Bottom of the lowest band, from local energies, in a rectangular lattice with plane group pg

A particle in the infinite continuum has H = −∇² + V, where

V = −C₁ + 0.6 C₂ − 0.6 C₃
C₁ = cos x
C₂ = sin x cos y
C₃ = sin 2y

The coordinates are the phases bᵢ·r of the cell's reciprocal basis, so ∇² = ∂x² + 1.5∂y², with energies in units of ħ²b₁²/2m. Reciprocal vectors G = (h, j) have integer entries, and |G|² = h² + 1.5j². Bound the least energy E₀, which is measured from V's mean.

Bounds are rounded outwards (lower ones down, upper ones up). Percentages come from the printed numbers.

Term by term V ≥ −(1×1 + 0.6×1 + 0.6×1) = −2.2, and subdividing the cell proves V ≥ v = −1.7. To improve on E₀ ≥ −1.7, write H = (∇ + ∇S)†·(∇ + ∇S) + ε, with S real and periodic. Here ε = V + ∇²S − |∇S|² is the local energy of exp(−S). The first term is nonnegative and annihilates exp(−S), so min ε ≤ E₀ ≤ max ε (Barta).

Build S from C₁, C₂ and C₃. Each symmetrized wave C below has −∇²C = tC, so its coefficient in ∇Cᵢ·∇Cⱼ is that in CᵢCⱼ times (tᵢ + tⱼ − t)/2.

wave | t | size at most
C₁ | 1 | 1
C₂ | 2.5 | 1
C₃ | 6 | 1
C₄ = sin x sin y | 2.5 | 1
C₅ = cos 2x | 4 | 1
C₆ = sin 2x cos y | 5.5 | 1
C₇ = cos 2y | 6 | 1
C₈ = cos x sin 2y | 7 | 1
C₉ = cos 2x cos 2y | 10 | 1
C₁₀ = sin x sin 3y | 14.5 | 1
C₁₁ = cos 4y | 24 | 1

C₁² = 1/2 + (1/2) C₅, so |∇C₁|² = 1/2 − (1/2) C₅
C₁C₂ = (1/2) C₆, so ∇C₁·∇C₂ = −(1/2) C₆
C₁C₃ = C₈, so ∇C₁·∇C₃ = 0
C₂² = 1/4 − (1/4) C₅ + (1/4) C₇ − (1/4) C₉, so |∇C₂|² = 5/8 − (1/8) C₅ − (1/8) C₇ + (5/8) C₉
C₂C₃ = (1/2) C₄ + (1/2) C₁₀, so ∇C₂·∇C₃ = (3/2) C₄ − (3/2) C₁₀
C₃² = 1/2 − (1/2) C₁₁, so |∇C₃|² = 3 + 3 C₁₁

For S = s₁C₁ + s₂C₂ + s₃C₃, ε has mean −0.5 s₁² − 0.625 s₂² − 3 s₃², and its terms include C₁ times −1 − s₁, C₂ times 0.6 − 2.5 s₂ and C₃ times −0.6 − 6 s₃.

The coefficients −1, 0.24 and −0.1 would make ∇²S cancel V. Tuned for a term-by-term estimate, S = −0.38 C₁ + 0.24 C₂ − 0.1 C₃ gives
ε = −0.1382 − 0.62 C₁ + 0.072 C₄ + 0.0794 C₅ − 0.0912 C₆ + 0.0072 C₇ − 0.036 C₉ − 0.072 C₁₀ − 0.03 C₁₁.
The waves add up to at most 1.0078 in size, so E₀ ≥ −1.146.

Tuned for the true minimum, S = −0.52 C₁ + 0.16 C₂ − 0.096 C₃ gives
ε = −0.178848 − 0.48 C₁ + 0.2 C₂ − 0.024 C₃ + 0.04608 C₄ + 0.1384 C₅ − 0.0832 C₆ + 0.0032 C₇ − 0.016 C₉ − 0.04608 C₁₀ − 0.027648 C₁₁.
Subdivision proves −0.625 ≤ ε ≤ 0.53 everywhere.

Since min ε is concave in S, it can be maximized numerically, and then proved by subdivision. The listed waves join S in order of their terms' sizes in the last ε above. The shortfall is measured from the upper end of −0.43448 ≤ E₀ ≤ −0.43447, which Ritz's method and a Schur complement give in 421 fully symmetric functions (the ground state is positive, so it has that symmetry).

waves in S | rounded coefficients of C₁, C₂, C₃ | E₀ ≥ | relative shortfall | time
C₁, C₂ and C₃ | −0.52, 0.15, −0.097 | −0.623 | 43% | 27 ms
+ C₅, C₆ | −0.69, 0.17, −0.095 | −0.548 | 26% | 51 ms
+ C₄, C₁₀, C₁₁ | −0.70, 0.20, −0.099 | −0.480 | 10% | 49 ms
+ C₇, C₈, C₉ | −0.71, 0.21, −0.098 | −0.471 | 8.4% | 84 ms
+ 11 more from the previous row's ε | −0.78, 0.22, −0.098 | −0.452 | 4.0% | 0.2 s
+ 22 more from the previous row's ε | −0.82, 0.23, −0.098 | −0.4400 | 1.3% | 0.6 s

The dual of the first row minimizes the energy over densities subject only to the uncertainty relation ⟨−∇²⟩ ≥ (1/4) ⟨C₁⟩²/⟨1/2 − (1/2) C₅⟩ and those for other mixtures of C₁, C₂ and C₃. These means are uncertified:

mean of | relaxed density | ground state
C₁ | 0.61 | 0.60
C₂ | −0.20 | −0.09
C₃ | 0.27 | 0.10
−∇² | 0.28 | 0.28

Second-order perturbation theory gives −1²×(1/2)/1 − 0.6²×(1/4)/2.5 − 0.6²×(1/2)/6 ≈ −0.5660, which is provably too low, by about 30% of |E₀|.